A sum of squares for the cluster model in a field on a graph of five sites and five bonds

Each site has a spin ½ with Pauli matrices X, Y, Z, and a string is a product of these. Enclose the lowest eigenvalue E₀ of
  (a) H = −X₁Z₂ − Z₁X₂Z₃Z₄ − Z₂X₃Z₄ − Z₂Z₃X₄Z₅ − Z₄X₅ − 3X₁ − 3X₂ − 3X₃ − 3X₄ − 3X₅
  (b) H = −X₁Z₂ − Z₁X₂Z₃Z₄ − 2Z₂X₃Z₄ − Z₂Z₃X₄Z₅ − Z₄X₅ − X₁ − X₂ − 2X₃ − X₄ − X₅

Bounds are rounded outwards (lower ones down, upper ones up). Unless stated otherwise, percentages come from the rounded numbers as printed.

(a) Giving each term its own lowest eigenvalue, E₀ ≥ −20. The aim is to write the energy as a constant plus squares A†A, whose means cannot be negative. H is unchanged by the site permutation (1 5)(2 4). Average the ground state over the group that this generates, and write ≃ between operators that then have equal means. Then H ≃ −2X₁Z₂ − 2Z₁X₂Z₃Z₄ − Z₂X₃Z₄ − 6X₁ − 6X₂ − 3X₃. In A†A, two strings with real coefficients leave a cross term only if they commute, and a relative factor i reverses that. Take
  A₁ = 9 − 2Z₂Z₃X₄Z₅ − 3X₃ − 6X₅
    A₁² = 130 − 36Z₂Z₃X₄Z₅ − 54X₃ − 108X₅ + 36X₃X₅ ≃ 130 − 36Z₁X₂Z₃Z₄ − 54X₃ − 108X₁ + 36X₁X₃
  A₂ = 6 − Z₂X₃Z₄ − 2Z₄X₅ − 6X₄
    A₂² = 77 − 12Z₂X₃Z₄ − 24Z₄X₅ − 72X₄ + 4Z₂X₃X₅ ≃ 77 − 12Z₂X₃Z₄ − 24X₁Z₂ − 72X₂ + 4X₁X₃Z₄
Let W = 2A₁² + 3A₂², and compare it with the energy term by term:
operator | coefficient in W | in 36H
X₁Z₂ | 3·(−24) = −72 | −72
Z₁X₂Z₃Z₄ | 2·(−36) = −72 | −72
Z₂X₃Z₄ | 3·(−12) = −36 | −36
X₁ | 2·(−108) = −216 | −216
X₂ | 3·(−72) = −216 | −216
X₃ | 2·(−54) = −108 | −108
X₁X₃ | 2·36 = 72 | 0
X₁X₃Z₄ | 3·4 = 12 | 0
1 | 2·130 + 3·77 = 491 | 0
So 36H ≃ W − 491 − 72X₁X₃ − 12X₁X₃Z₄. As ⟨W⟩ ≥ 0 and no string's mean exceeds 1 in size, E₀ ≥ (−491 − 72 − 12)/36 = −575/36 ≥ −15.9723.

For an upper bound, take these blocks side by side (unnormalized, with Z = 1 on ↑):
  |↑⟩ + |↓⟩ on site 1, with ⟨X₁⟩ = 1, ⟨Z₁⟩ = 0
  7|↑↑⟩ + 4|↑↓⟩ + 4|↓↑⟩ + 3|↓↓⟩ on sites 2 and 4, with ⟨X₂⟩ = ⟨X₄⟩ = 8/9, ⟨Z₂⟩ = ⟨Z₄⟩ = 4/9, ⟨X₂Z₄⟩ = ⟨Z₂X₄⟩ = 16/45, ⟨Z₂Z₄⟩ = 13/45
  |↑↑⟩ + |↑↓⟩ + |↓↑⟩ + |↓↓⟩ on sites 3 and 5, with ⟨X₃⟩ = ⟨X₅⟩ = 1, ⟨Z₃⟩ = ⟨Z₃Z₅⟩ = 0
A term's mean is the product of its parts' means in the blocks. This gives ⟨H⟩ = −4/9 − 13/45 − 4/9 − 3 − 3·(8/9) − 3 − 3·(8/9) − 3 = −698/45 ≤ −15.5111.

Hence −15.9723 ≤ E₀ ≤ −15.5111, a gap of 3.0% of the trial energy's depth below the spectrum's mean (at 0). Numerically (uncertified) E₀ ≈ −15.6334, so the lower bound has 73% of the slack. Of the unrounded lower bound's slack in the ground state, in shares rounded to add up, the squares in turn hold 17%, 21%, and the leftover terms 62%.

(b) Term by term, E₀ ≥ −12. Average as before. Then H ≃ −2X₁Z₂ − 2Z₁X₂Z₃Z₄ − 2Z₂X₃Z₄ − 2X₁ − 2X₂ − 2X₃. Take
  A₁ = 9 − 3Z₁X₂Z₃Z₄ − 4X₁ − 4X₃
    A₁² = 122 − 54Z₁X₂Z₃Z₄ − 72X₁ − 72X₃ + 32X₁X₃
  A₂ = 8 − 3X₁Z₂ − 3Z₂X₃Z₄ − 3X₂ − Z₂X₃X₅
    A₂² = 92 − 48X₁Z₂ − 48Z₂X₃Z₄ − 48X₂ − 16Z₂X₃X₅ + 18X₁X₃Z₄ + 6X₁X₃X₅ + 6Z₄X₅ ≃ 92 − 42X₁Z₂ − 48Z₂X₃Z₄ − 48X₂ + 2X₁X₃Z₄ + 6X₁X₃X₅
  A₃ = 6Z₂ − 3iZ₁Y₂Z₃Z₄ − 5Z₂X₃X₅
    A₃†A₃ = 70 − 36Z₁X₂Z₃Z₄ − 60X₃X₅ ≃ 70 − 36Z₁X₂Z₃Z₄ − 60X₁X₃
Let W = 2A₁² + 3A₂² + A₃†A₃:
operator | in W | in 72H
X₁Z₂ | 3·(−42) = −126 | −144
Z₁X₂Z₃Z₄ | 2·(−54) − 36 = −144 | −144
Z₂X₃Z₄ | 3·(−48) = −144 | −144
X₁ | 2·(−72) = −144 | −144
X₂ | 3·(−48) = −144 | −144
X₃ | 2·(−72) = −144 | −144
X₁X₃ | 2·32 − 60 = 4 | 0
X₁X₃Z₄ | 3·2 = 6 | 0
X₁X₃X₅ | 3·6 = 18 | 0
1 | 2·122 + 3·92 + 70 = 590 | 0
So 72H ≃ W − 590 − 18X₁Z₂ − 4X₁X₃ − 6X₁X₃Z₄ − 18X₁X₃X₅. Thus E₀ ≥ (−590 − 18 − 4 − 6 − 18)/72 = −53/6 ≥ −8.8334.

For an upper bound, start from the state with X₁ = Z₂ = X₃ = Z₄ = X₅ = 1. With c = cos θ and s = sin θ, U = exp(iθG/2) has U†PU = cP + i·sPG if P anticommutes with G. Apply U in turn for
  G = Y₄X₅, c₁ = 24/25, s₁ = −7/25
  G = Z₂Z₃X₄Y₅, c₂ = 24/25, s₂ = 7/25
  G = Y₁X₂Z₃Z₄, c₃ = 24/25, s₃ = 7/25
  G = Y₂X₃Z₄, c₄ = 24/25, s₄ = −7/25
Only products of the fixed strings have nonzero means in the starting state, so ⟨X₁Z₂⟩ = c₄ = 24/25, ⟨Z₁X₂Z₃Z₄⟩ = s₃ = 7/25, ⟨Z₂X₃Z₄⟩ = c₁c₄ = 576/625, ⟨Z₂Z₃X₄Z₅⟩ = s₂c₄ = 168/625, ⟨Z₄X₅⟩ = c₁ = 24/25, ⟨X₁⟩ = c₃ = 24/25, ⟨X₂⟩ = −c₁s₄ = 168/625, ⟨X₃⟩ = c₂c₃ = 576/625, ⟨X₄⟩ = −s₁c₃c₄ = 4032/15625, ⟨X₅⟩ = c₂ = 24/25. This gives ⟨H⟩ = −24/25 − 7/25 − 2·(576/625) − 168/625 − 24/25 − 24/25 − 168/625 − 2·(576/625) − 4032/15625 − 24/25 ≤ −8.6020.

Hence −8.8334 ≤ E₀ ≤ −8.6020, a gap of 2.7% of the trial energy's depth below the spectrum's mean (at 0). Numerically E₀ ≈ −8.6596, so the lower bound has 75% of the slack. The squares hold 33%, 39%, 15%, and the leftover terms 13%.